Bounds without integrals for a Coulomb-plus-quadratic potential in five dimensions

(a) A particle in five dimensions has H = −∇² + V with V = 2r² − 2/r (ħ²/2m = 1). E₀ is its lowest energy with angular momentum ℓ = 3. Enclose E₀ between the extremes of local energies.
(b) As in (a), with V = 2r² − 4/r.
(c) As in (a), with V = 2r² − 6/r.

Bounds are rounded outwards (lower ones down, upper ones up). Gaps and percentages come from the rounded numbers as printed.

(a) Writing ψ = r³Yf(r), with Y a spherical harmonic, makes f a radial function in 11 dimensions, with ∇²f = f″ + 10f′/r and weight r¹⁰.

The positive function φ = exp(−∫W dr) has the local energy U = Hφ/φ = V + div W − W², where div W = W′ + 10W/r. Barta's inequality gives E₀ ≥ inf U. If φ has finite energy, its energy is an average of U, so E₀ ≤ sup U too.

With W = a, U = 2r² − a² + (10a − 2)/r, and inf U is largest near a = 2.71. For W = 3,
  div W = 30/r and W² = 9
  U = 2r² − 9 + 28/r
  r(U − 103/8) = 2r³ − 175r/8 + 28 = 2r(r − 7/4)² + 7(r − 2)² ≥ 0
so E₀ ≥ 103/8 = 12.875.

With W = br + a, U = (2 − b²)r² − 2abr + 11b − a² + (10a − 2)/r, and inf U is largest near a = 0.200 and b = 1.36. For W = 34r/25 + 1/5,
  div W = 374/25 + 2/r and W² = 1156r²/625 + 68r/125 + 1/25
  U = 94r²/625 − 68r/125 + 373/25
  U − 577/40 = 94r²/625 − 68r/125 + 99/200 = (94/625)(r − 85/47)² + 29/9400 ≥ 0
so E₀ ≥ 577/40 = 14.425.

The same form can make sup U small instead. For W = 17r/12 + 5/48,
  div W = 187/12 + 25/(24r) and W² = 289r²/144 + 85r/288 + 25/2304
  U = −r²/144 − 85r/288 + 35879/2304 − 23/(24r)
  r(1159/80 − U) = r³/144 + 85r²/288 − 12499r/11520 + 23/24 = (r − 7/4)²(r/144 + 517/1920) + (289/5760)(r − 111/68)² ≥ 0
so E₀ ≤ 1159/80 < 14.488. Here φ = e^(−17r²/24 − 5r/48) decays.

So 14.425 ≤ E₀ ≤ 14.488, a gap of 0.78% of the kinetic energy (8.06). Numerically (uncertified) E₀ ≈ 14.4550. On the same scale the lower bounds 12.875 and 14.425 miss it by 20% and 0.37%, and the upper by 0.41%.

(b) With W = a, U = 2r² − a² + (10a − 4)/r, and inf U is largest near a = 2.76. For W = 3,
  div W = 30/r and W² = 9
  U = 2r² − 9 + 26/r
  r(U − 59/5) = 2r³ − 104r/5 + 26 = 2r(r − 2)² + 8(r − 9/5)² + 2/25 ≥ 0
so E₀ ≥ 59/5 = 11.8.

With W = br + a, U = (2 − b²)r² − 2abr + 11b − a² + (10a − 4)/r, and inf U is largest near a = 0.400 and b = 1.31. For W = 21r/16 + 2/5,
  div W = 231/16 + 4/r and W² = 441r²/256 + 21r/20 + 4/25
  U = 71r²/256 − 21r/20 + 5711/400
  U − 332/25 = 71r²/256 − 21r/20 + 399/400 = (21/76)(r − 19/10)² + 5r²/4864 ≥ 0
so E₀ ≥ 332/25 = 13.28.

The same form can make sup U small instead. For W = 17r/12 + 5/24,
  div W = 187/12 + 25/(12r) and W² = 289r²/144 + 85r/144 + 25/576
  U = −r²/144 − 85r/144 + 8951/576 − 23/(12r)
  r(67/5 − U) = r³/144 + 85r²/144 − 6163r/2880 + 23/12 = (1/144)r(r − 3/2)² + (11/18)(r − 97/55)² + 157/9900 ≥ 0
so E₀ ≤ 67/5 = 13.4. Here φ = e^(−17r²/24 − 5r/24) decays.

So 13.280 ≤ E₀ ≤ 13.400, a gap of 1.4% of the kinetic energy (8.37). Numerically (uncertified) E₀ ≈ 13.3312. On the same scale the lower bounds 11.800 and 13.280 miss it by 18% and 0.61%, and the upper by 0.82%.

(c) With W = a, U = 2r² − a² + (10a − 6)/r, and inf U is largest near a = 2.82. For W = 3,
  div W = 30/r and W² = 9
  U = 2r² − 9 + 24/r
  r(U − 54/5) = 2r³ − 99r/5 + 24 = 2r(r − 9/5)² + (36/5)(r − 73/40)² + 39/2000 ≥ 0
so E₀ ≥ 54/5 = 10.8.

With W = br + a, U = (2 − b²)r² − 2abr + 11b − a² + (10a − 6)/r, and inf U is largest near a = 0.600 and b = 1.26. For W = 5r/4 + 3/5,
  div W = 55/4 + 6/r and W² = 25r²/16 + 3r/2 + 9/25
  U = 7r²/16 − 3r/2 + 1339/100
  U − 8473/700 = 7r²/16 − 3r/2 + 9/7 = (7/16)(r − 12/7)² ≥ 0
so E₀ ≥ 8473/700 > 12.104.

The same form can make sup U small instead. For W = 17r/12 + 1/3,
  div W = 187/12 + 10/(3r) and W² = 289r²/144 + 17r/18 + 1/9
  U = −r²/144 − 17r/18 + 557/36 − 8/(3r)
  r(307/25 − U) = r³/144 + 17r²/18 − 2873r/900 + 8/3 = (1/144)r(r − 2)² + (35/36)(r − 207/125)² + 19/37500 ≥ 0
so E₀ ≤ 307/25 = 12.28. Here φ = e^(−17r²/24 − r/3) decays.

So 12.104 ≤ E₀ ≤ 12.280, a gap of 2.0% of the kinetic energy (8.70). Numerically (uncertified) E₀ ≈ 12.1838. On the same scale the lower bounds 10.800 and 12.104 miss it by 16% and 0.92%, and the upper by 1.1%.